Interstitial ordering on the pyrochlore lattice, with V₁, V₂ and V₃′

The infinite pyrochlore lattice has sites (0,0,0), (1,1,0), (1,0,1), (0,1,1), repeated with periods (2,2,0), (2,0,2) and (0,2,2), with metric R² = x² + y² + z². Each site has an occupation n = 0 or 1, and H = Σ V nᵢnⱼ, counting each pair once, with couplings labelled by symmetry class. The particles model guest atoms in the octahedral sites of a spinel framework, ignoring any lower symmetry of the host.

class | R² | example | pairs per site
1 | 2 | (0,0,0) to (1,1,0) | 3
2 | 6 | (0,0,0) to (2,−1,1) | 6
3′ | 8 | (0,0,0) to (2,2,0), a site at its midpoint | 3

Bound the least energy per site E₀ at each filling θ from 0 to 1/3, for (V₁, V₂, V₃′) = (12, 1, 4) and (−2, 2, 1).

With spatial averages θ = ⟨n⟩ and P = ⟨nᵢnⱼ⟩, the energy per site is E = 3V₁P₁ + 6V₂P₂ + 3V₃′P₃′. An inequality that holds in every state of a small cluster can be averaged over all the cluster's symmetry images. That makes it a linear constraint on these moments in any configuration, periodic or not. Below, a, b, c, … are the values on a cluster's sites, in order, and brackets give the classes of their pairs. Coexisting domains of two structures attain the chord between their points (θ, E). Kanamori's method proves a chord to be E₀ by writing E minus the chord as a sum of nonnegative terms.

For (12, 1, 4), E = 36P₁ + 6P₂ + 12P₃′. A search of periodic cells suggests these structures, with moments (θ, P₁, P₂, P₃′):
I: the empty lattice; (0, 0, 0, 0); E = 0
II: particles only where x + y − z ≡ 2 mod 8 (8-site cell); (1/8, 0, 0, 0); E = 0
III: particles only at (2,0,−2), (1,3,−2), (1,−3,0), (0,0,0), (−2,2,0), (3,3,0), (1,5,0), (−2,−1,1), (2,−1,1), (4,1,1), (−4,2,2), (4,−1,3), (−1,0,3), (1,2,3), (−1,2,5), (1,4,5), (0,0,12), with periods (8,2,2), (2,8,2), (2,2,8) (108-site cell); (17/108, 0, 1/54, 0); E = 1/9
IV: particles only at (3,1,−2), (0,2,−2), (0,0,0), (1,5,0), (−1,2,1), (2,3,1), (0,−1,3), (3,0,3), with periods (4,4,0), (4,−4,0), (2,0,6) (48-site cell); (1/6, 0, 1/36, 0); E = 1/6
V: particles only at (0,0,0), (3,2,1), (1,3,2), (2,1,3), with periods (4,0,0), (0,4,0), (0,0,4) (16-site cell); (1/4, 0, 1/8, 0); E = 3/4
VI: particles only where 9x + 7y + z ≡ 0, 2, 10, 18, 20 mod 24 (24-site cell); (3/8, 1/12, 7/36, 1/36); E = 9/2

Chord I–II is exact, as E = 36P₁ + 6P₂ + 12P₃′ ≥ 0.
On the 7-site cluster a (2,1,−1), b (1,2,−1), c (0,0,0), d (1,1,0), e (2,2,0), f (1,0,1), g (0,1,1) [ab, ad, ae, bd, be, cd, cf, cg, de, df, dg, fg in class 1; ac, af, bc, bg, ef, eg in 2; ag, bf, ce in 3′], the integer N = a+b+c+d+e+f+g has ⟨N⟩ = 7θ and ⟨N²⟩ = 7θ + 24P₁ + 12P₂ + 6P₃′, so (N−1)(N−2) ≥ 0 gives L₁ = 1 − 7θ + 12P₁ + 6P₂ + 3P₃′ ≥ 0.
Chord II–III is not proved: E − ((24/7)θ − 24/49) = (24/49)L₁ + (1476/49)P₁ + (150/49)P₂ + (516/49)P₃′ ≥ 0 falls 3/49 short, at moments (1/7, 0, 0, 0) for which no structure was found.
Chord III–IV is not proved: E − (6θ − 6/7) = (6/7)L₁ + (180/7)P₁ + (6/7)P₂ + (66/7)P₃′ ≥ 0 falls 1/42 short.
Chord IV–V is exact, as E − (7θ − 1) = L₁ + 24P₁ + 9P₃′ ≥ 0.
On the regular tetrahedron a (0,0,0), b (1,1,0), c (1,0,1), d (0,1,1) [all pairs in class 1], N = a+b+c+d has ⟨N⟩ = 4θ and ⟨N²⟩ = 4θ + 12P₁, so (N−1)(N−2) ≥ 0 gives L₂ = 1 − 4θ + 6P₁ ≥ 0.
On a (2,1,−1), b (0,0,0), c (1,1,0), d (2,2,0), e (0,1,1) [ac, ad, bc, be, cd, ce in 1; ab, de in 2; ae, bd in 3′], N = a+b+c+d+e has ⟨N⟩ = 5θ and ⟨N²⟩ = 5θ + 12P₁ + 4P₂ + 4P₃′, so (N−1)(N−2) ≥ 0 gives L₃ = 1 − 5θ + 6P₁ + 2P₂ + 2P₃′ ≥ 0.
On a (2,1,−1), b (1,2,−1), c (0,0,0), d (1,1,0), e (2,2,0), f (3,3,0), g (1,0,1), k (0,1,1), l (3,2,1), m (2,3,1), o (2,0,2), p (3,1,2), r (0,2,2), s (1,3,2), add these lines, whose means follow the arrows:
  −4(a + b) − 5(c + f + g + k + l + m) − 7(d + e) → −52θ
  5de + 4(ad + ae + bd + be) + 3(cd + cg + ck + dg + dk + ef + el + em + fl + fm) + 2(ab + gk + lm) + op + rs → 59P₁
  2(dl + dm + eg + ek) + ac + af + ag + al + bc + bf + bk + bm − (do + dr + ep + es) → 12P₂
  3(ak + am + bg + bl) + 2(ce + co + cr + df + fp + fs) → 24P₃′
  gl + km + or + ps − (dp + ds + eo + er) → 0, in a further class 3, with R² = 8
  gm + kl + os + pr − (ao + ap + br + bs) → 0, in a further class 4, with R² = 10
  cl + cm + fg + fk − (ar + as + bo + bp) → 0, in a further class 5, with R² = 14
Over 2¹⁴ states the least sum is −12, so L₄ = 12 − 52θ + 59P₁ + 12P₂ + 24P₃′ ≥ 0.
Chord V–VI is not proved: E − (30θ − 279/40) = (51/40)L₂ + (3/10)L₃ + (9/20)L₄ + (3/5)P₃′ ≥ 0 falls 9/40 short, at moments (13/40, 1/20, 13/80, 0) for which no structure was found.

A linear program at fixed θ also bounds E₀, starting from the range that the one-site moment leaves each term alone (Fréchet's inequalities). The table gives its bound at the θ of II, III, IV and V as larger clusters are admitted, and the worst gap there, relative to the 21/8 by which V beats a random arrangement with the same θ, which has E = 27/8.

θ | 1/8 | 17/108 | 1/6 | 1/4 | gap
each term alone (Fréchet) | 0 | 0 | 0 | 0 | 29%
plus L on ≤ 4 sites | 0 | 0 | 0 | 0 | 29%
plus L on ≤ 5 sites | 0 | 0 | 0 | 3/4 | 6.3%
plus L on ≤ 7 sites | 0 | 11/108 | 1/6 | 3/4 | 0.35%
plus L on ≤ 14 sites | 0 | 11/108 | 1/6 | 3/4 | 0.35%

For (−2, 2, 1), E = −6P₁ + 12P₂ + 3P₃′. The candidates are:
I: θ = 0, E = 0
VII: particles only at (0,0,0), (1,1,0), (1,0,1), (0,1,1), with periods (4,0,0), (0,4,0), (0,0,4) (16-site cell); (1/4, 1/8, 0, 0); E = −3/4
VIII: particles only where 3x + z ≡ 0, 1, 3, 4 mod 12 (24-site cell); (1/3, 1/6, 1/36, 1/18); E = −1/2

On (−1,−1,0), (0,0,0), (1,0,1) [ab, bc in 1; ac in 2], (a−b+c)(a−b+c−1) ≥ 0 gives L₅ = θ − 2P₁ + P₂ ≥ 0.
Chord I–VII is exact, as E + 3θ = 3L₅ + 9P₂ + 3P₃′ ≥ 0.
On the sites of L₁, N = a+b+c−d+e+f+g has ⟨N⟩ = 5θ and ⟨N²⟩ = 7θ + 12P₂ + 6P₃′, so (N−1)(N−2) ≥ 0 gives L₆ = 1 − 4θ + 6P₂ + 3P₃′ ≥ 0.
On the sites of L₁, N = a+b+c−2d+e+f+g has ⟨N⟩ = 4θ and ⟨N²⟩ = 10θ − 12P₁ + 12P₂ + 6P₃′, so (N−1)(N−2) ≥ 0 gives L₇ = 1 − θ − 6P₁ + 6P₂ + 3P₃′ ≥ 0.
On a cluster of 19 sites, optimized weights (not listed), checked on all 2¹⁹ states, give L₈ = 10 + 5θ − 90P₁ + 132P₂ − 6P₃′ ≥ 0.
Chord VII–VIII is exact, as E − (3θ − 3/2) = (17/24)L₆ + (3/8)L₇ + (1/24)L₈ ≥ 0.
So at chemical potential μ the ground state has θ = 1/4 for −3 < μ < 3. At θ = 1/3 the linear program's bound, with Fréchet's inequalities always kept, drops from −1/2 to −2/3 without L₆, −6/11 without L₇ and −2/3 without L₈. No other single L matters there.

The searches whose results were kept took 2 s.